Barta bounds for the 3sσ level of PN²¹⁺ at R = 0.6

An electron in ℝ³ has H = −½Δ − 15/r_A − 7/r_B in atomic units, with A and B fixed 0.6 apart. With ξ = (r_A+r_B)/0.6 and η = (r_B−r_A)/0.6, 3sσ is f(ξ)g(η), where f has 2 nodes and g has no node. We enclose its energy E without any integral.

Bounds are rounded outwards (lower ones down, upper ones up). Gaps come from the printed bounds.

For E = −(50/9)p², 2r_Ar_B(H−E) acts on fg as the sum of
X = −(ξ²−1)∂² − 2ξ∂ + p²(ξ²−1) − 13.2ξ and Y = −(1−η²)∂² + 2η∂ + p²(1−η²) − 4.8η.
X's third eigenvalue α and Y's lowest β grow with p and cancel at 3sσ, so α + β ≥ 0 at some p proves E ≥ −(50/9)p². Barta's inequality, applied between the nodes, keeps them within the ranges of Xf/f and Yg/g for trial functions with the right numbers of nodes. These ratios have poles unless Xf and Yg vanish at the nodes.

From below, take p = 1.83, t = (ξ−1)/(ξ+1) in [0,1), and f = (ξ+1)^(2.61) e^(−1.83ξ)h(t). Then Xf/f has the term (3.66×3.61 − 13.2)ξ ≥ 0.0126, and the rest is −12.1626 − 6.8121t − [t(1−t)²h″ + (1 − 4.1t − 4.22t²)h′]/h. Put h = (t−0.096)(t−0.369)exp(∫v dt) with v ≈ 0.0490 − 0.0299t, which makes Xf vanish at 0.096 and 0.369. That makes the rest
0.9151 + 0.3054t − 0.3756t² + 0.0142t³ + 0.0047t⁴ − 0.0009t⁵,
whose turning and end values are 0.9151 at t = 0, 0.9783 at 0.42 and 0.8629 at 1. Adding the ξ term's 0.0126, α ≥ 0.875.
Put g = exp(∫v dη) with v = 2.04 − 0.07η. Then Yg/g = 3.3489 − 4.8η − 3.3489η² − (1−η²)(4.0916 − 0.2856η + 0.0049η²) + 2η(2.04 − 0.07η)
= −0.7427 − 0.4344η + 0.5978η² − 0.2856η³ + 0.0049η⁴,
which runs from 0.5800 at η = −1 to −0.8600 at 1. So β ≥ −0.860, α + β ≥ 0.015, and E ≥ −(50/9)(1.83)² ≥ −18.61. Here and below, coefficients are shown rounded, but each step and value uses the exact ones.

From above, take p = 1.815, and f = (ξ+1)^(2.636) e^(−1.815ξ)h(t). Then Xf/f has the term (3.63×3.636 − 13.2)ξ ≤ −0.00132, and the rest is −12.2047 − 6.9485t − [t(1−t)²h″ + (1 − 3.988t − 4.272t²)h′]/h. Put h = (t−0.0974)(t−0.3724)exp(∫v dt) with v ≈ 0.0386 − 0.0048t, which makes Xf vanish at 0.0974 and 0.3724. That makes the rest
0.7089 + 0.0416t − 0.0484t² + 0.0012t³ + 0.0004t⁴ − (2×10⁻⁵)t⁵,
whose turning and end values are 0.7089 at t = 0, 0.7180 at 0.44 and 0.7038 at 1. Adding the ξ term's −0.00132, α ≤ 0.717.
Put g = exp(∫v dη) with v = 2.371 − 0.4η. Then Yg/g = 3.2942 − 4.8η − 3.2942η² − (1−η²)(5.2216 − 1.8968η + 0.16η²) + 2η(2.371 − 0.4η)
= −1.9274 + 1.8388η + 0.9674η² − 1.8968η³ + 0.16η⁴,
whose turning and end values are −0.7420 at η = −1, −2.3836 at −0.42, −0.7424 at 0.81 and −0.8580 at 1. So β ≤ −0.742, α + β ≤ −0.025, and E ≤ −(50/9)(1.815)² ≤ −18.30.

At p = 1.83, α's floor 0.875 becomes −0.97 with the node 0.096 at 0.086, −14.79 with the node 0.096 at 0.106, −11.79 with the node 0.369 at 0.359 and −0.20 with the node 0.369 at 0.379. At p = 1.83, β's floor −0.860 becomes −4.94 without the coefficient 2.04 and −0.98 without the coefficient −0.07. Without (ξ+1)^(2.61), Xf/f would fall like −9.54ξ and give no bound.

Tuning p, the nodes and the polynomials in the two exponents, of the listed degrees in t and η, gives these bounds on E. It starts from a fit to the finite-difference results below. The slack is how far the floors lie under α and β at the true p.
degrees | lower | upper | gap/(−E) | slack under α, β | time
2, 0 | −23.5 | −13.0 | 57% | 2×10⁻⁵, 4 | 0.1 s
2, 1 | −18.50 | −17.52 | 5.3% | 2×10⁻⁵, 0.03 | 80 ms
3, 2 | −18.47 | −18.33 | 0.76% | <10⁻⁶, 0.008 | 0.1 s
3, 3 | −18.464 | −18.437 | 0.15% | <10⁻⁶, 0.002 | 0.1 s
4, 4 | −18.4625 | −18.4570 | 0.030% | <10⁻⁶, 0.0007 | 0.1 s
5, 6 | −18.46176 | −18.46130 | 0.0025% | <10⁻⁶, 0.0001 | 0.2 s
6, 8 | −18.461654 | −18.461593 | 0.00033% | <10⁻⁶, 3×10⁻⁵ | 0.2 s

Finite differences, uncertified, give E ≈ −18.4616 and α = −β ≈ 0.8554, with f vanishing at t ≈ 0.096 and 0.370. At degree 2, the best Yg/g touches its floor at 0.57 (weight 0.56) and 1.00 (weight 0.44), the weights being the Lagrange multipliers of the search for the highest floor. As a distribution these have ⟨η⟩ = 0.76 and ⟨η²⟩ = 0.62, against the true 0.75 and 0.63.